Sturmian bounds for H₁₀⁹⁺ as a pentagonal antiprism

Nuclei 1–5 (charge 1) are at height z = 2.4, 3.4 from the z axis, at azimuths 0°, 72°, …, 288°; nuclei 6–10 (charge 1) are at height z = −2.4, 3.4 from the z axis, at azimuths 36°, 108°, …, 324°. They are held fixed. An electron in ℝ³, at distances r₁, …, r₁₀ from them, has H = −½Δ − 1/r₁ − … − 1/r₁₀ in atomic units. We enclose its ground energy E.

Bounds are rounded outwards (lower ones down, upper ones up). Gaps come from the printed bounds.

The point group D₅d makes all 10 sites equivalent. The table gives the distances Rᵢⱼ, the potential of the other charges Zⱼ, and ⟨H⟩ (rounded up) in each nucleus's own 1s orbital. Distances, overlaps and matrices are shown rounded, but used unrounded.
site | to 1–10 | Σ Zⱼ/Rᵢⱼ | 1s energy
1 | 3.997 (×2), 5.24 (×2), 6.47 (×2), 7.30 (×2), 8.32 | 1.59 | −2.08
Site 1 gives E ≤ −2.08, and merging all 10 units of charge gives E ≥ −50.

In the inner product of −½Δ + k²/2, k/rᵢ = Σₙ Pᵢₙ/n, where Pᵢₙ projects on the n² Sturmians of shell n about site i (hydrogen orbitals, all with exponent k). So H ≥ −k²/2 exactly when K = Σ ZᵢPᵢₙ/n is at most k (Birman–Schwinger). Past shell N, replacing 1/n by 1/(N+1) raises K and gives a lower bound on E, while replacing it by 0 gives an upper bound. As Σₙ Pᵢₙ = 1, either leaves a finite matrix.

For N = 1, K ≤ 5 + ½Σ ZᵢPᵢ₁, and that sum's nonzero eigenvalues are those of Mᵢⱼ = S(Rᵢⱼ)Zⱼ, with the overlap S(R) = (1+kR)e^(−kR). For a positive v, the top one lies between the least and greatest (Mv)ᵢ/vᵢ (Collatz–Wielandt). At k = 5.6, S(3.997) = 4.4×10⁻⁹ and the rest are under 0.0005. Each row sums to 1 + 2×4.4×10⁻⁹ + …, which unrounded is at most 1.001. So K ≤ 5 + 1.001/2 ≤ 5.6, and E ≥ −15.68.
For the upper bound, K ≥ Σ ZᵢPᵢ₁. At k = 1.15, S(3.997) = 0.056, S(5.24) = 0.017, S(6.47) = 0.0050, S(7.30) = 0.0021 and S(8.32) = 0.00074. Each row sums to 1 + 2×0.056 + 2×0.017 + 2×0.0050 + 2×0.0021 + 0.00074, which unrounded is at least 1.161. So K reaches 1.161 ≥ 1.15, and E ≤ −0.66125.

More shells, with k tuned, give these bounds in interval arithmetic. Only functions invariant under D₅d are needed, as the ground state is positive.
N | functions | tail 10/(N+1) | lower | upper | gap/(−E) | time
1 | 1 | 5 | −15.2 | −0.6 | 636% | 10 ms
2 | 4 | 10/3 | −8.01 | −0.84 | 312% | 10 ms
3 | 10 | 5/2 | −5.29 | −1.13 | 181% | 10 ms
4 | 20 | 2 | −3.93 | −1.45 | 108% | 20 ms
6 | 56 | 10/7 | −2.69 | −2.00 | 30% | 20 ms
8 | 120 | 10/9 | −2.37 | −2.22 | 6.5% | 40 ms
12 | 364 | 10/13 | −2.310 | −2.285 | 1.1% | 0.2 s
16 | 816 | 10/17 | −2.3032 | −2.2942 | 0.39% | 1.0 s
20 | 1540 | 10/21 | −2.3014 | −2.2969 | 0.20% | 4.8 s
From N = 12 to 20 the gap falls like N^−3.4. The upper bound passes site 1's −2.08 by N = 8. An uncertified Ritz calculation in 466 Gaussians gives −2.2995.

A cut only misprices the weight beyond it. Here, uncertified, are the N = 20 trial state's weights ⟨Pᵢₙ⟩ in percent, the Gaussians' ⟨1/rᵢ⟩ = −∂E/∂Zᵢ, and the same derivative of the N = 2 lower bound.
site | n=1 | 2 | 3 | 4 | 5 | 6 | 7 | 8 | n>8 | ⟨1/rᵢ⟩ | at N=2
1 | 2.9 | 4.1 | 6.7 | 11.8 | 17.4 | 19.0 | 15.5 | 10.1 | 12.5 | 0.251 | 1.60
So ⟨−½Δ⟩ ≈ −2.300 + 10×0.251 ≈ 0.21.

Multiplying every length by t, at N = 16, with the nuclear repulsion U ≥ 7.927/t:
t | E | gap/(−E) | E + U at least
0.25 | [−7.8697, −7.8679] | 0.023% | 23.8
0.5 | [−4.3117, −4.3091] | 0.060% | 11.5
0.75 | [−2.9899, −2.9853] | 0.15% | 7.57
1 | [−2.3032, −2.2942] | 0.39% | 5.62
1.25 | [−1.892, −1.872] | 1.1% | 4.44
1.5 | [−1.633, −1.590] | 2.7% | 3.65
2 | [−1.37, −1.24] | 10% | 2.59